The Neumann gap of a polyomino of 24 squares

· A B C D ·
E F G H I ·
J K L M N O
P Q R S T ·
U V · · · ·
W X · · · ·

With ∂ψ/∂n = 0 on the boundary of these 24 unit squares, the continuum −∇² has λ₁ = 0. Bound λ₂. How good are the upper bounds from its area and moments?

Bounds are rounded outwards (lower ones down, upper ones up). Widths and ratios come from the printed bounds.

Let m be the mean of ψ on a square. Over adjacent pairs, Σ(m − m′)² ≤ ∫|∇ψ|², and the variance within the squares is at most ∫|∇ψ|²/π². Adding the variances between and within them gives 1/λ₂ ≤ 1/a + 1/π², where a is the gap of the squares' graph Laplacian.

Dropping AF, CH, DI, EJ, FK, HM, IN, PQ, QR, RS, ST, UV and WX leaves a tree. Join every pair of squares by its path. By Cauchy–Schwarz, 24/a is at most the largest total length of the paths through one link.

link | smaller side | sizes | each side's summed distances to it | total length
GL | ABCDEFGHI | 9, 15 | 14, 36 | 9×15 + 15×14 + 9×36 = 669
KL | JKPQUVWX | 8, 16 | 16, 35 | 8×16 + 16×16 + 8×35 = 664
LM | MNOST | 5, 19 | 6, 48 | 5×19 + 19×6 + 5×48 = 449
JK | JPUW | 4, 20 | 6, 57 | 4×20 + 20×6 + 4×57 = 428
BG | ABCD | 4, 20 | 4, 57 | 4×20 + 20×4 + 4×57 = 388
JP | PUW | 3, 21 | 3, 77 | 3×21 + 21×3 + 3×77 = 357
KQ | QVX | 3, 21 | 3, 61 | 3×21 + 21×3 + 3×61 = 309
MN | NOT | 3, 21 | 2, 68 | 3×21 + 21×2 + 3×68 = 309
PU | UW | 2, 22 | 1, 98 | 2×22 + 22×1 + 2×98 = 262
QV | VX | 2, 22 | 1, 82 | 2×22 + 22×1 + 2×82 = 230
BC | CD | 2, 22 | 1, 78 | 2×22 + 22×1 + 2×78 = 222
FG | EF | 2, 22 | 1, 62 | 2×22 + 22×1 + 2×62 = 190
GH | HI | 2, 22 | 1, 62 | 2×22 + 22×1 + 2×62 = 190
UW | W | 1, 23 | 0, 120 | 23 + 120 = 143
VX | X | 1, 23 | 0, 104 | 23 + 104 = 127
CD | D | 1, 23 | 0, 100 | 23 + 100 = 123
NO | O | 1, 23 | 0, 90 | 23 + 90 = 113
NT | T | 1, 23 | 0, 90 | 23 + 90 = 113
EF | E | 1, 23 | 0, 84 | 23 + 84 = 107
HI | I | 1, 23 | 0, 84 | 23 + 84 = 107
AB | A | 1, 23 | 0, 80 | 23 + 80 = 103
MS | S | 1, 23 | 0, 72 | 23 + 72 = 95
LR | R | 1, 23 | 0, 58 | 23 + 58 = 81

So a ≥ 8/223 and λ₂ ≥ 0.0357. The full Laplacian has the diagonal (2, 3, 3, 2, 2, 4, 4, 4, 3, 3, 4, 4, 4, 4, 1, 3, 4, 3, 3, 2, 3, 3, 2, 2). With 0.195 taken off it, the pivots are 1.81, 2.25, 2.36, 1.38, 1.81, 2.53, 2.58, 2.57, 1.30, 2.07, 2.38, 2.33, 2.13, 1.52, 0.146, 0.774, −8.82, 6.91, 3.98, 1.99, 2.30, 1.91, 1.24, 0.0027. Only Q's is negative, so a > 0.195 and λ₂ ≥ 0.191. From above, try a bilinear ψ with these corner values:

  ·  −3  −4  −7  −9 −10   ·
  2  −1  −3  −6  −9 −10   ·
  3   2  −1  −5  −8 −10 −11
  7   6   2  −3  −7 −10 −11
 12  11   7  −2  −7  −8   ·
 16  16  16   ·   ·   ·   ·
 18  18  18   ·   ·   ·   ·

Summed from A to X, ∫|∇ψ|² = (28 + 60 + 40 + 6 + 52 + 76 + 88 + 60 + 16 + 102 + 148 + 160 + 88 + 40 + 6 + 156 + 246 + 364 + 124 + 34 + 124 + 334 + 24 + 24)/6 = 400, ∫ψ² = (286 + 930 + 2182 + 3252 + 106 + 58 + 550 + 1794 + 3088 + 780 + 256 + 190 + 1234 + 2776 + 3972 + 2994 + 1644 + 214 + 874 + 2320 + 6868 + 5788 + 10416 + 10416)/36 = 5249/3 and ∫ψ = −1/4. Without its mean, ψ gives λ₂ ≤ 0.229. On triangles of diameter h, Crouzeix–Raviart elements with Liu's correction, and conforming linear ones, give these lower and upper bounds:

h | edges | lower | upper | width/upper | time
1 | 156 | 0.203 | 0.228 | 11% | 7 ms
1/2 | 600 | 0.2104 | 0.2193 | 4.1% | 20 ms
1/4 | 2352 | 0.2129 | 0.2164 | 1.6% | 30 ms
1/8 | 9312 | 0.2139 | 0.2153 | 0.65% | 0.3 s (also bounding λ₃ to λ₆)

From the picture's lower left corner, the centroid is (59/24, 41/12), the variances of x and y are 1367/576 and 323/144, and their covariance is 227/288. So x + y, less its mean, gives λ₂ ≤ 0.323, which is 1.5 times the table's 0.2153. The disc of equal area (Szegő–Weinberger) gives 1.8412²π/24 ≤ 0.444, or 2.1 times.